Moment bounds for a ligand-bridged pair of ions of spin 1/2 and 3/2, with an extra electron

The cluster has five orbitals and seven electrons, with model parameters in eV:
- ion A: orbital d₁ at ε = −2; U = 4
- ligand L: orbital p at ε = 0; no interaction
- ion B: orbitals d₁, d₂ and d₃ at ε = −6.8; U = 4, J = 0.8
Each atom has Σ εᵢnᵢ + U Σ nᵢ↑nᵢ↓, plus Kanamori's (U − 5J/2)nᵢnⱼ − 2J Sᵢ·Sⱼ + J(c†ᵢ↑c†ᵢ↓cⱼ↓cⱼ↑ + h.c.) for each pair of its orbitals. The hopping −t Σσ (c†ᵢσ cⱼσ + h.c.) has t = 0.6 for A(d₁)–L(p) and B(d₁)–L(p).

E(S) is this finite model's lowest energy with total spin S, measured from −15.6 eV, the rounded minimum without hopping. Do high-degree operators on single atoms or bilinears between atoms give the better lower bound?

Bounds are rounded outwards (lower ones down, upper ones up). Gaps and percentages come from the printed numbers, and those marked ≤ are rounded up.

Writing n(s) for n electrons with spin s, the interacting atoms have these lowest energies at and near their fillings:
- A: 0(0) at 0; 1(1/2) at −2; 2(0) at 0
- B: 3(1/2) at −13.2; 3(3/2) at −15.6; 4(0) at −12; 4(1) at −13.6; 5(1/2) at −10

Without hopping, a lowest state has 1(1/2) on A, 2(0) on L and 4(1) on B, at −2 − 13.6. With it, numerical eigenvectors give E(1/2) ≤ −0.28493 and E(3/2) ≤ −0.31148. For certified lower bounds we minimize ⟨H⟩ over symmetric moments that make ⟨X†Y⟩ positive semidefinite for X and Y in one list for the whole cluster, in a state annihilated by Σnᵢ − 7, by the total Sᶻ − S and S⁺, and by operators that lead to an impossible sector. The list always has 1, c, c† and the bilinears within each atom.

One route adds the bilinears between atoms, which gives the D, Q and G conditions. The other makes each interacting atom's density matrix positive, and adds the spin-½ parts of its cubic operators c†cc and quintic ones c†c†ccc, with adjoints, in which just one orbital, a hopping one, appears an odd number of times. For example, with B's orbitals numbered in order, the commutator of c₁↑ with that atom's energy is −6.8c₁↑ + 4n₁↓c₁↑ + 1.6n₂↑c₁↑ + 2.4n₂↓c₁↑ − 0.8S⁻₂c₁↓ + 0.8c†₁↓c₂↓c₂↑ + 1.6n₃↑c₁↑ + 2.4n₃↓c₁↑ − 0.8S⁻₃c₁↓ + 0.8c†₁↓c₃↓c₃↑. Spin dressing adds Sᶻc↑ + S⁻c↓, with an ion's spin and another atom's hopping electron.

constraints | moments for each S | seconds | E(1/2) ≥ | E(3/2) ≥ | gap/|E(1/2)|
atomic density matrices | 97, 97 | 0.2 | −0.552 | −0.31149 | 94%
those + cubic | 125, 125 | 0.6 | −0.3637 | −0.31149 | 28%
those + cubic + quintic | 185, 185 | 1.1 | −0.3397 | −0.31149 | 19%
DQG | 119, 119 | 0.2 | −0.28496 | −0.31149 | ≤0.02%
DQG + atomic density matrices | 157, 157 | 0.5 | −0.28494 | −0.31149 | ≤0.01%
both routes | 225, 225 | 1 | −0.28494 | −0.31149 | ≤0.01%
both + spin dressing | 348, 348 | 1.3 | −0.28494 | −0.31149 | ≤0.01%

For the doublet, which hopping takes down to −0.285 eV, DQG ends within 0.03 meV, while the atomic route leaves 54.77 meV. The trial states put the doublet 26.55 meV above the quartet, and the table proves at least 26.54 meV. These are some uncertified optimal moments for S = 1/2, each rounded on its own, where a hop is Σσ (c†c + h.c.).

mean of | first row | with cubic | DQG | last row | trial state, symmetrized
electrons in A(d₁) | 1.213 | 1.254 | 1.090 | 1.090 | 1.090
electrons in L(p) | 1.787 | 1.854 | 1.885 | 1.885 | 1.885
electrons in B(d₁) | 1.174 | 1.226 | 1.025 | 1.025 | 1.025
electrons in B(d₂) | 1.413 | 1.333 | 1.500 | 1.500 | 1.500
spin squared on A | 0.590 | 0.558 | 0.682 | 0.682 | 0.682
spin squared on B | 1.989 | 2.183 | 1.957 | 1.957 | 1.957
hop A(d₁)–L(p) | 0.813 | 0.583 | 0.571 | 0.571 | 0.571
hop L(p)–B(d₁) | 0.830 | 0.523 | 0.390 | 0.390 | 0.390
spin product of A and B | −0.846 | −0.924 | −0.895 | −0.895 | −0.895

Scaling every hopping changes the comparison as follows, leaving out S = 3/2 (within 1 meV throughout).

S | factor | E(S) ≤ | with cubic | gap | DQG | gap
1/2 | 0.25 | −0.017526 | −0.0244 | 39% | −0.017527 | ≤0.01%
1/2 | 0.5 | −0.070398 | −0.0979 | 39% | −0.070400 | ≤0.01%
1/2 | 2 | −1.13845 | −1.244 | 9.3% | −1.13862 | 0.015%
1/2 | 4 | −3.88170 | −3.9248 | 1.1% | −3.88185 | ≤0.01%